Bose–Hubbard model on the Cairo pentagonal lattice at filling 1

Each site of the infinite Cairo pentagonal lattice holds any number of bosons, n = b†b. An A site (1/3 of all) has 4 AB bonds, and a B site has 2 AB bonds and 1 BB bond.
H = −Σ_AB K_ij − Σ_BB K_ij + Σ u_i, with K_ij = b_i†b_j + h.c. and u = 15n(n − 1), to which B sites add −10n.
Bound e, the lowest energy per site at mean density ⟨n⟩ = 1.

Bounds and percentage ranges are rounded outwards (lower ends down, upper ends up). Gaps and other percentages come from the printed numbers.

Anderson's bound writes H as a sum of overlapping cluster Hamiltonians h, each at least its lowest level. A chemical potential handles the density: replacing u by v = u + 0.7n shifts e by 0.7. Each h conserves N = Σ n, so small N can be diagonalized (levels at or near the minimum are rounded down, to certified floors). For the tail of large N, h is bounded by a sum of one-site floors, since ±K_ij ≤ n_i + n_j.
An AB bond, from A to B, has h = −K₁₂ + ¼v₁ + (1/3)v₂. On |0, 2⟩, |1, 1⟩, |2, 0⟩ it is [3.8, −√2, 0; −√2, −2.925, −√2; 0, −√2, 7.85]. For N = 0…2 the lowest levels are 0, −3.3812, −3.3816. For whole n the floor is 3.75n² − 4.575n ≥ 5n − 5.825 on A and 5n² − 9.1n ≥ 5n − 9.1 on B, so h ≥ 5N − 14.925, which is at least 0.075 from N = 3 on.
A BB bond has h = −K₁₂ + (1/3)(v₁ + v₂). On |1, 1⟩, |2, 0⟩ (symmetrized) it is [−6.2, −2; −2, 3.8]. For N = 0…2 the lowest levels are 0, −4.1, −6.5852. For whole n the floor is 5n² − 9.1n ≥ 5n − 9.1 on each end, so h ≥ 5N − 18.2, which is at least −3.2 from N = 3 on.
So e ≥ −0.7 + 4/3 × (−3.3816) + 1/3 × (−6.5852) ≥ −7.404.

Trial states bound e from above. The best Gutzwiller product of one-site states that was found has n = 1. On-site energy −6.6667 and hopping 0 give e ≤ −6.666. Products of clusters of 2 sites, holding 1/4 of the AB bonds and 1/2 of the BB bonds, give −6.738. Those of 4 sites, holding 3/8 of the AB bonds and 3/4 of the BB bonds, give −6.774. A pair gas starts from n = 1 everywhere, with energy −6.667. Exciting a bond to the normalized first-order correction to its two sites costs Δ = 24 and 30, with matrix element τ = 0.6√10 and 2 on AB and BB bonds. Let ψ be the square root of a distribution that excites disjoint bonds with weight y² each, y = 0.076 and 0.065. As ψ ≥ 0 and no off-diagonal element of H is positive, other hops can be dropped, and a bond that is excited with probability w adds at most w(Δ − 2τ/y). The monomer–dimer recursion gives w ≥ 0.005591 and 0.004113. With 4/3 and 1/3 bonds per site that adds at most −0.236, so e ≤ −6.903.

In the table, a cluster's bonds first have equal weights within a class, each with its share of its ends. Then each u, n and bond gets its own weight. The chemical potential is optimized for every entry. Sectors up to the listed N (lower for a row's smaller clusters) are certified one by one, on symmetric states, which hold the lowest level by Perron–Frobenius. A star is all the bonds at one site. A double star is a bond and every bond that touches it. Gaps from the reweighted bounds to −6.903 are relative to T = 0.457, the size of the retained hopping energy in the pair gas.
clusters | sites | N ≤ | states in the largest sector | e ≥ (equal) | e ≥ (reweighted) | gap | seconds
bonds | 2, 2 | 24 | 25 | −7.404 | −7.375 | 103% | 0.2
stars | 5, 4 | 11 | 125 | −7.053 | −6.977 | 16% | 0.5
pentagons | 5 | 9 | 365 | −7.059 | −7.056 | 33% | 0.3
double stars | 7, 6 | 19 | 42524 | −7.022 | −6.946 | 9.4% | 68

Once averaged over the lattice's symmetries, a state has the same ⟨n⟩, ⟨u⟩ and ⟨K⟩ throughout each class, and reweighting exploits that. The optimum of the equally weighted double stars has these uncertified averages:
part | averages | its best share of the class's u or K
α: 1 B site of degree 3 | ⟨n⟩ = 1.01, ⟨u⟩ = −9.50 | 0.30
β: 1 A site of degree 4 | ⟨n⟩ = 0.96, ⟨u⟩ = 0.27 | 0.86
γ: 3 B sites of degree 1 | ⟨n⟩ = 1.01, ⟨u⟩ = −9.66 | 0.07
δ: 1 A site of degree 1 | ⟨n⟩ = 0.99, ⟨u⟩ = 0.12 | 0.01
ε: 1 B site of degree 1 | ⟨n⟩ = 1.00, ⟨u⟩ = −9.79 | 0.02
1 AB bond α–β | ⟨K⟩ = 0.30 | 0.22
3 AB bonds β–γ | ⟨K⟩ = 0.48 | 0.34
1 AB bond α–δ | ⟨K⟩ = 0.45 | 0.09
1 BB bond α–ε | ⟨K⟩ = 0.44 | 0.31
ζ: 2 B sites of degree 3 | ⟨n⟩ = 1.01, ⟨u⟩ = −9.48 | 0.61
η: 4 A sites of degree 1 | ⟨n⟩ = 0.99, ⟨u⟩ = 0.14 | 0.13
4 AB bonds ζ–η | ⟨K⟩ = 0.45 | 0.35
1 BB bond ζ–ζ | ⟨K⟩ = 0.31 | 0.69
After reweighting, ⟨u⟩ = −9.62 on B sites, ⟨u⟩ = 0.21 on A sites, ⟨K⟩ = 0.37 on AB bonds and ⟨K⟩ = 0.33 on BB bonds. Leaving the weights of n, of u or of the bonds unoptimized gives −6.985, −6.992 or −6.969. With all weights free, also making equivalent sites agree on every P(n) up to n = 4 adds nothing visible. Thus −6.946 ≤ e ≤ −6.903, and the Gutzwiller bound is too high by 51% to 62% of T.

With the hopping scaled by s, using reweighted stars:
s | e ≥ | Gutzwiller e ≤ | its largest |⟨b⟩|
1/4 | −6.684 | −6.666 | 0
1/2 | −6.736 | −6.666 | 0
3/4 | −6.832 | −6.666 | 0
5/4 | −7.178 | −6.666 | 0
3/2 | −7.437 | −6.700 | 0.40
2 | −8.137 | −7.171 | 0.66
As e is concave in s, the true hopping energy at s = 1 is at least (−7.437 + 6.903)/0.5 = −1.068 and at most (−6.903 + 6.736)/0.5 = −0.334.